Charge transfer with three strictly correlated electrons on 8 sites of a square lattice

A finite lattice model has three electrons, at most two per site. The sites are A (1,0), B (0,1), C (1,1), D (2,1), E (0,2), F (1,2), G (2,2), H (2,3):

    A
  B C D
  E F G
      H

The Coulomb pair energy 120/r is rounded to w = 120, 85, 60, 54, 42, 38 at squared distances r² = 1, 2, 4, 5, 8, 10. A pair on one site has w = 180. For 0 ≤ x ≤ 0.7 the mean occupations are ρ = A 0.3, B x, C 0.7 − x, D 0.6, E x, F 0.9 − x, G 0.3, H 0.2. A plan is a mixture of configurations (lists of occupied sites) with these means, and V(x) is the least mean repulsion of any plan.

The pair energies are
    A   B   C   D   E   F   G   H
A 180  85 120  85  54  60  54  38
B     180 120  60 120  85  54  42
C         180 120  85 120  85  54
D             180  54  85 120  60
E                 180 120  60  54
F                     180 120  85
G                         180 120
H                             180

Lower bounds. For a potential u on the sites, let c be the least of repulsion minus summed u over the 112 configurations. Averaging over a plan gives V(x) ≥ c + Σ u_i ρ_i(x), a line of slope u_B + u_E − u_C − u_F. Each u below is optimal at the stated x, and a configuration that attains c is in brackets.
1. At x = 0, u = (4, 4, 99, 70, 0, 95, 70, 4) has c = 230 − 169 = 61 (ADF) and Σuρ = 219.8 − 190x, so V ≥ 280.8 − 190x.
2. At x = 0.7, u = (22, 88, 69, 22, 72, 68, 22, 0) has c = 230 − 178 = 52 (ABF) and Σuρ = 135.9 + 23x, so V ≥ 187.9 + 23x.
3. Lines 1 and 2 cross at x ≈ 0.44, where u = (31, 31, 93, 62, 31, 68, 37, 0) has c = 193 − 124 = 69 (ADE) and Σuρ = 183.9 − 99x, so V ≥ 252.9 − 99x.
4. Lines 1 and 3 cross at x ≈ 0.31, where u = (25, 25, 97, 47, 6, 68, 37, 0) has c = 212 − 122 = 90 (ACH) and Σuρ = 175.9 − 134x, so V ≥ 265.9 − 134x.
5. Lines 2 and 3 cross at x ≈ 0.53, where u = (25, 66, 87, 62, 72, 68, 37, 0) has c = 193 − 159 = 34 (ADE) and Σuρ = 177.9 − 17x, so V ≥ 211.9 − 17x.
6. Lines 1 and 4 cross at x ≈ 0.27, where u = (29, 29, 105, 55, 0, 80, 59, 8) has c = 259 − 193 = 66 (ACG) and Σuρ = 206.5 − 156x, so V ≥ 272.5 − 156x.
7. Lines 3 and 4 cross at x ≈ 0.37, where u = (16, 16, 78, 47, 16, 68, 37, 0) has c = 230 − 131 = 99 (ADF) and Σuρ = 159.9 − 114x, so V ≥ 258.9 − 114x.
8. Lines 1 and 6 cross at x ≈ 0.24, where u = (29, 29, 120, 70, 0, 95, 74, 8) has c = 259 − 223 = 36 (ACG) and Σuρ = 244 − 186x, so V ≥ 280 − 186x.

Upper bounds. At both ends, and wherever the highest line changes, a plan attains it:
x = 0: 0.3 ADF + 0.3 CFG + 0.2 CDF + 0.1 CDH + 0.1 CFH costs 0.3·230 + 0.3·325 + 0.2·325 + 0.1·234 + 0.1·259 = 280.8.
Lines 1 and 8, x = 0.8/4 = 0.2: 0.3 ADF + 0.2 BDF + 0.2 CEG + 0.1 CDH + 0.1 CFG + 0.1 CFH costs 0.3·230 + 0.2·230 + 0.2·230 + 0.1·234 + 0.1·325 + 0.1·259 = 242.8.
Lines 8 and 6, x = 7.5/30 = 0.25: 0.25 ADF + 0.25 BDF + 0.25 CEG + 0.1 CDH + 0.1 CFH + 0.05 AFG costs 0.25·230 + 0.25·230 + 0.25·230 + 0.1·234 + 0.1·259 + 0.05·234 = 233.5.
Lines 6 and 4, x = 6.6/22 = 0.3: 0.3 BDF + 0.3 CEG + 0.2 ADF + 0.1 AFH + 0.1 CDH costs 0.3·230 + 0.3·230 + 0.2·230 + 0.1·183 + 0.1·234 = 225.7.
Lines 4 and 7, x = 7/20 = 0.35: 0.3 CEG + 0.25 ADF + 0.25 BDF + 0.1 BDH + 0.05 AFH + 0.05 CEH costs 0.3·230 + 0.25·230 + 0.25·230 + 0.1·162 + 0.05·183 + 0.05·193 = 219.
Lines 7 and 3, x = 6/15 = 0.4: 0.3 BDF + 0.2 ADF + 0.2 CEG + 0.1 AEG + 0.1 BDH + 0.1 CEH costs 0.3·230 + 0.2·230 + 0.2·230 + 0.1·168 + 0.1·162 + 0.1·193 = 213.3.
Lines 3 and 5, x = 41/82 = 0.5: 0.4 BDF + 0.2 AEG + 0.1 ADE + 0.1 BDH + 0.1 CEG + 0.1 CEH costs 0.4·230 + 0.2·168 + 0.1·193 + 0.1·162 + 0.1·230 + 0.1·193 = 203.4.
Lines 5 and 2, x = 24/40 = 0.6: 0.3 AEG + 0.3 BDF + 0.2 BDE + 0.1 BDH + 0.1 CEH costs 0.3·168 + 0.3·230 + 0.2·234 + 0.1·162 + 0.1·193 = 201.7.
x = 0.7: 0.3 BDE + 0.2 AEG + 0.2 BDF + 0.1 AEH + 0.1 BDH + 0.1 BEG costs 0.3·234 + 0.2·168 + 0.2·230 + 0.1·146 + 0.1·162 + 0.1·234 = 204.
Mixing neighbouring plans attains it in between, so V is exact throughout. Its greatest sag below its end-to-end chord is 23.61, and relative to that the largest gap was 50% with 2 lines, 11% with 3 or 4, 3.2% with 5, 1.8% with 6 and 0.75% with 7.

At a kink two potentials are optimal, so their difference stops a combination of counts n from fluctuating:
x | slope | in every optimal plan
0.2 | −190 → −186 | 25n(AB) + 21n(C) + 4n(GH) = 25, and also n(ABGH) = 1
0.25 | −186 → −156 | n(ABEH) = 1
0.3 | −156 → −134 | 7n(E) + 2n(AB) − 2n(F) − 7n(G) = 0, and also n(CF) = 1
0.35 | −134 → −114 | 10n(E) − 9n(AB) − 19n(C) = −9, and also n(ABE) = 1
0.4 | −114 → −99 | n(FGH) = 1
0.5 | −99 → −17 | 41n(E) + 35n(B) − 6n(AC) = 35, and also n(BE) = 1
0.6 | −17 → 23 | 22n(B) − 3n(A) − 15n(G) − 18n(C) − 40n(D) = −18, and also n(ACD) = 1
For any bias b between −99 and −17, V(x) − bx is least at x = 0.5.